Closed-walk bounds for the Kitaev model on a 3/8-depleted triangular lattice, K = (3, 3, 2)

Spins 1/2, with their three Pauli matrices Γ, sit on an infinite triangular lattice with 3/8 of its sites removed. Its 2D cell has five sites (A1, A2, B1, B2, C), and B2(−1,0) is B2 shifted by (−1,0) cells. Each cell's seven bonds form three symmetry classes:
class 1, K₁ = 3: A1–B2, A1–B2(−1,0), A2–B1, A2–B1(−1,0) (making chains)
class 2, K₂ = 3: A1–C, A2–C (making three-site paths)
class 3, K₃ = 2: B1–B2(0,−1) (making dimers)
A site uses a different Γ for each of its bonds in H = Σ K ΓᵢΓⱼ. Bound the ground-state energy per site, e, without assuming a flux sector.

Bounds are rounded outwards (lower ones down, upper ones up), and any percentage after “over” down. Gaps come from the printed bounds.

Kitaev's mapping turns H into free Majorana fermions with conserved bond signs uᵢⱼ = −uⱼᵢ = ±1. For the best signs, e = −⟨|ε|⟩/2, averaged over the eigenvalues ε of Mᵢⱼ = iKuᵢⱼ. Row sums show |ε| ≤ 9. The moments μₙ = ⟨εⁿ⟩ count closed walks, and odd loops cancel against their reverses. Let w₁, w₂, w₃ be the mean product of iu around these loops, from −1 (π flux) to 1:
w₁: A1–B2–B1(0,1)–A2(0,1)–B1(−1,1)–B2(−1,0), one hexagon a cell
w₂: A1–B2–A1(1,0)–C(1,0)–A2(1,0)–B1–A2–C, one octagon a cell
w₃: A1–B2–A1(1,0)–B2(1,0)–B1(1,1)–A2(1,1)–B1(0,1)–A2(0,1)–B1(−1,1)–B2(−1,0), one decagon a cell
With ΣK² = 27 at A1, 22 at B1 and 18 at C,
  μ₂ = 116/5
  μ₄ = 4496/5
  μ₆ = 199928/5 + (3888/5)w₁
  μ₈ = 9527048/5 + (508032/5)w₁ + (104976/5)w₂
  μ₁₀ = 473620856/5 + 9241776w₁ + 3044304w₂ + 104976w₃

Cauchy–Schwarz gives e ≥ −√μ₂/2 ≥ −2.4084. An even polynomial that touches t = |ε| from above at 3 and 7 uses more:
  53361 + 9223t² − 137t⁴ + t⁶ − 42000t = (t − 3)²(t − 7)²(121 + 20t + t²) ≥ 0.
Averaging gives 42000⟨|ε|⟩ ≤ 920649/5 + (3888/5)w₁, which is at most 924537/5, at w₁ = 1. So e ≥ −308179/140000 > −2.2013.

For a trial sector, take u = 1 along each bond as listed, but −1 on A2(1,0)–C(1,0), repeated by (2,0) and (0,1). Then w₁ = 1, w₂ = −1 and w₃ = 1, and this sector has μ₄ = 4496/5 and μ₆ = 203816/5. Hölder's inequality gives e ≤ −√(μ₂³/μ₄)/2 ≤ −1.8632, and polynomials under |ε| of degree 8, 12, 16, 20 and 60 give −2.0383, −2.0940, −2.1100, −2.1205 and −2.1399. An uncertified band sum is −2.1413.

Any even polynomial above |ε| on [0, 9] bounds e from below once every loop is given its worst flux. A linear program picks one of each degree, and Sturm's theorem checks it. The last two columns describe the uncertified optimum, and like the gap they use the loop relations.
degree | loop types | e ≥ | with loop relations | relative gap to −2.1399 | touches at t | w₁, w₂, w₃
2 | 0 | −2.4084 | −2.4084 | 13% | 4.8 | –
4 | 0 | −2.2969 | −2.2969 | 7.3% | 4.1, 9.0 | –
6 | 1 | −2.2003 | −2.2003 | 2.8% | 2.8, 6.9 | 1
8 | 2 | −2.1865 | −2.1865 | 2.2% | 2.6, 6.6, 9.0 | 1, −1
10 | 3 | −2.1680 | −2.1680 | 1.3% | 2.1, 5.4, 7.3 | 1, −1, 1
12 | 5 | −2.1651 | −2.1640 | 1.1% | 2.0, 5.1, 7.2, 9.0 | 1, −1, 1
14 | 8 | −2.1587 | −2.1536 | 0.64% | 1.6, 3.9, 6.2, 7.5 | 1, −1, 1
16 | 18 | −2.1584 | −2.1516 | 0.55% | 1.5, 3.7, 6.1, 7.5, 9.0 | 1, −1, 1
18 | 31 | −2.1572 | −2.1481 | 0.38% | 1.3, 3.4, 5.6, 6.7, 7.6 | 1, −1, 1
20 | 68 | −2.1572 | −2.1473 | 0.35% | 1.2, 3.3, 5.3, 6.5, 7.6, 9.0 | 1, −1, 1
The 3636 loop relations at degree 20 are among the linear inequalities that follow when two loops' signs fix that of a third.

The best lower bound is the table's entry for degree 20 with loop relations, from a separate polynomial that isn't printed. So −2.1473 ≤ e ≤ −2.1399. At degree 20 with the loop relations, w₁ ≤ 0.59 would force e ≥ −2.1396, so over 79% of those hexagons have zero flux; and w₂ ≥ −0.35 would force e ≥ −2.1397, so over 67% of those octagons have π flux; and w₃ ≤ 0.19 would force e ≥ −2.1397, so over 59% of those decagons have zero flux.